Free energy of a five-colour plaquette model on the square lattice

Each site of the infinite square lattice has one of the colours a, b, c, d, e. Counting the distinct colours in it, each 2×2 block has Boltzmann weight 1 with one colour or three colours; 2 with two colours; and is otherwise forbidden. Bound κ = lim Z^(1/N), where Z sums these weights on a rectangle of N sites with free boundaries. The free energy per site is −kT ln κ.

Bounds are rounded outwards (lower ones down, upper ones up). Gaps and percentages come from the printed numbers.

Let λₙ and μₙ be the growth factors of Z per row on an open strip and on a cylinder, with rows of n sites. Building Z column by column instead uses a matrix S that is symmetric, because the weights are mirror symmetric. Rayleigh's principle for S, with half of a strip as trial vector, gives κ^(n−m) ≥ λₙ/λₘ for odd m < n, and tr Sⁿ gives κⁿ ≤ μₙ for even n (Calkin–Wilf).

Each growth factor is the top eigenvalue of a transfer matrix T. Rows equivalent under spatial symmetry or any permutation of the states form one class. Entry (i, j) sums the weights of all rows of class j that can follow one of class i. Rows that are forbidden, or that nothing can follow, are left out.

Strip of 1, on a alone: λ₁ = 5.
Strip of 2, on aa, ab: T = [9 28; 7 16], so λ₂ = (25 + 7√17)/2 ≈ 26.931.
Cylinder of 2, joined both ways round, on aa, ab: T = [17 44; 11 20], so μ₂ = (37 + √1945)/2 ≈ 40.551.
Strip of 3, on aaa, aab, aba, abc: T = [17 96 44 120; 12 68 26 69; 11 52 20 42; 10 46 14 39] maps (48, 31, 23, 20) to (7204, 4662, 3440, 3008), so 3440/23 ≤ λ₃ ≤ 3008/20. Numerically, λ₃ ≈ 150.25.
Cylinder of 3, on aaa, aab, abc: T = [33 216 168; 18 119 60; 14 60 40] has the characteristic factor x³ − 192x² + 167x + 34248, so μ₃ ≈ 190.17.
Cylinder of 4, on aaaa, aaab, aabb, aabc, abab, abac, abcd: T = [65 512 224 1152 140 624 408; 32 304 144 516 62 255 138; 28 288 142 456 56 222 108; 24 172 76 313 20 110 100; 35 248 112 240 44 132 24; 26 170 74 220 22 97 54; 17 92 36 200 4 54 88] maps (25, 12, 11, 7, 8, 6, 4) to (24793, 12222, 11122, 6911, 8003, 6018, 4033), so 6911/7 ≤ μ₄ ≤ 12222/12. Numerically, μ₄ ≈ 1003.3.

Each eigenvalue lies between a Rayleigh quotient and the largest ratio (Tv)ᵢ/vᵢ of a positive vector (Collatz–Wielandt), and what follows uses those enclosures unrounded, or the exact values. The table takes the best m, and gives the least gap so far in ln κ over the estimated entropy, Δ ≈ 1.3 per site. The time at n = 5 includes finding μ₅.
n | m | κ ≥ | κ ≤ | gap/Δ | time
2 | 1 | 5.3861 | 6.3680 | 13% | <0.01 s
3 | 1 | 5.4817 | – | 12% | <0.01 s
4 | 3 | 5.5684 | 5.6281 | 0.82% | 0.02 s
5 | 3 | 5.5693 | – | 0.81% | 0.09 s
6 | 5 | 5.5700 | 5.5771 | 0.098% | 0.3 s
7 | 5 | 5.5700 | – | 0.098% | 0.4 s
8 | 7 | 5.5700 | 5.5712 | 0.017% | 16 s

Parity matters here: λ₃/λ₂ = 5.5790 exceeds κ.

Altogether 1.71739 ≤ ln κ ≤ 1.71762. Averaging each interaction independently, like Pauling, gives κ ≈ 5 × 129/125 = 5.1600, whose logarithm lies 5.9% of Δ below the lower bound.